The equation of state of the infinite-U Hubbard model on a chain with triangles, four-rings and four sites per cell

Spin-½ electrons move on an infinite one-dimensional lattice with sites A, B, C and D in each cell, and the operators c are projected so that no site is doubly occupied. Each cell's bonds, with the far end's cell offset in brackets, are of four types:
  α: A–B, B–C
  β: A–C
  γ: C–D, D–A(1)
  δ: D–D(1)
Coordination numbers are 3 for A and C, 2 for B, and 4 for D.

  H = −Σ_bonds t T_ij,

with T_ij = Σ_σ (c†_iσ c_jσ + h.c.) and n_i = n_i↑ + n_i↓. Here t = −1. Let e(n) be the ground-state energy per site at n electrons per site. What do bounds on it prove about the chemical potential, the charge gap at n = 1/4 and phase separation?

Bounds are rounded outwards (lower ones down, upper ones up), and the lines' intercepts down; a tiny safety margin can shift even round values. Percentages come from the printed numbers.

Lower bounds come from Anderson's argument. In a symmetry-averaged state equivalent terms have equal means, so one cell of H − μ Σ n_i has the same mean as any cluster operator h with the same total coefficient for each type of term. That mean is at least the lowest level of h over all particle numbers. The equivalent sites are A ~ C. The coefficients are optimized on the sites D0 A1 B1 C1 D1, and then on D0 A1 B1 C1 D1 A2 B2 C2 D2, there with T_ij and S_i·S_j allowed on further pairs (S_i the spin at i), in 1 s a point. Sites are named by position, so B1 is site B of cell 1. Upper bounds are from matrix-product states of bond dimension up to 56. The gap between the two is given relative to the energy that the upper bound gains over uncorrelated sites, filled at random. These have energy 0.

At n = 1/4, with sites numbered from 1 as listed, the coefficients on five sites, at μ = −1.24, round to
  h = 2(T_23 + T_34)/2 + T_24 + 2(T_12 + T_45)/2 + T_15 + 2.48(n_2 + n_4)/2 + 1.24 n_3 + 1.24(n_1 + n_5)/2.
With 0, 1, 2, … electrons the lowest levels are about 0.00, −1.117, −1.113, −0.54, 1.36, 4.96. The proved minimum gives e ≥ [−1.1170 − 1.24]/4 ≥ −0.5893. A separate certificate, not shown, has less rounded coefficients, and its own minimum over all particle numbers gives −0.5890.

The table's other lower bounds, including all those on 9 sites, come from separate certificates that are not shown. Unless stated otherwise, what follows uses the better lower bound in each row. Each certificate holds at every density, as a line of slope μ below e(n).
n | lower bound, 5 sites | lower bound, 9 sites | upper bound | gap | the better bound's line
1/8 | −0.3751 | −0.3445 | −0.3230 | 6.7% | −0.1013 − 1.946n
1/4 | −0.5890 | −0.5421 | −0.5106 | 6.2% | −0.2679 − 1.097n
3/8 | −0.7435 | −0.6705 | −0.6382 | 5.1% | −0.3079 − 0.967n
1/2 | −0.8330 | −0.7758 | −0.7577 | 2.4% | −0.5023 − 0.547n
5/8 | −0.8842 | −0.7906 | −0.7679 | 3.0% | −1.1125 + 0.515n
3/4 | −0.6887 | −0.6367 | −0.6205 | 2.6% | −1.992 + 1.807n
7/8 | −0.4046 | −0.3796 | −0.3578 | 6.1% | −2.2898 + 2.183n
Exactly, e(0) = 0.

Since e is convex, its slopes on either side of n lie between those of any chords to a lower and a higher density. The best chords give:
  n = 1/8: μ ≥ (−0.3445 − 0)/0.125 ≥ −2.76 and μ ≤ (−0.5106 + 0.3445)/0.125 ≤ −1.32
  n = 1/4: μ ≥ (−0.5421 + 0.3230)/0.125 ≥ −1.76 and μ ≤ (−0.7577 + 0.5421)/0.25 ≤ −0.86
  n = 3/8: μ ≥ (−0.6705 + 0.5106)/0.125 ≥ −1.28 and μ ≤ (−0.7577 + 0.6705)/0.125 ≤ −0.69
  n = 1/2: μ ≥ (−0.7758 + 0.5106)/0.25 ≥ −1.07 and μ ≤ (−0.7679 + 0.7758)/0.125 ≤ 0.07
  n = 5/8: μ ≥ (−0.7906 + 0.7577)/0.125 ≥ −0.27 and μ ≤ (−0.6205 + 0.7906)/0.125 ≤ 1.37
  n = 3/4: μ ≥ (−0.6367 + 0.7679)/0.125 ≥ 1.04 and μ ≤ (−0.3578 + 0.6367)/0.125 ≤ 2.24
  n = 7/8: μ ≥ (−0.3796 + 0.6205)/0.125 ≥ 1.92
The charge gap at n = 1/4, the jump of the slope, is at most −0.86 + 1.76 = 0.9. Chords cannot show that it is positive.

If two densities coexist, e is linear between them. That rules out these pairs, and any that enclose them:
  0 and 1/4: mixed with weights 1/2 and 1/2, they have energy at least −0.2711, but e(1/8) ≤ −0.3230;
  1/8 and 3/8: mixed with weights 1/2 and 1/2, they have energy at least −0.5075, but e(1/4) ≤ −0.5106;
  3/8 and 5/8: mixed with weights 1/2 and 1/2, they have energy at least −0.7306, but e(1/2) ≤ −0.7577;
  1/2 and 3/4: mixed with weights 1/2 and 1/2, they have energy at least −0.7063, but e(5/8) ≤ −0.7679;
  5/8 and 7/8: mixed with weights 1/2 and 1/2, they have energy at least −0.5851, but e(3/4) ≤ −0.6205.

At a given μ the density minimizes e − μn. A line a + sn and a trial value Φ of e − μn then require a + (s − μ)n ≤ Φ.
  At μ = −1 the state with n = 3/8 reaches −0.2632, so n ≥ (−0.2632 + 0.1013)/(−1.946 + 1) ≥ 0.17 and n ≤ (−0.2632 + 0.5023)/(−0.547 + 1) ≤ 0.53.
  At μ = −0.5 the state with n = 1/2 reaches −0.5077, so n ≥ (−0.5077 + 0.3079)/(−0.967 + 0.5) ≥ 0.42 and n ≤ (−0.5077 + 1.1125)/(0.515 + 0.5) ≤ 0.60.
  At μ = 0.5 the state with n = 5/8 reaches −1.0804, so n ≥ (−1.0804 + 0.5023)/(−0.547 − 0.5) ≥ 0.55 and n ≤ (−1.0804 + 1.9920)/(1.807 − 0.5) ≤ 0.70.
  At μ = 1.5 the state with n = 3/4 reaches −1.7455, so n ≥ (−1.7455 + 1.1125)/(0.515 − 1.5) ≥ 0.64 and n ≤ (−1.7455 + 2.2898)/(2.183 − 1.5) ≤ 0.80.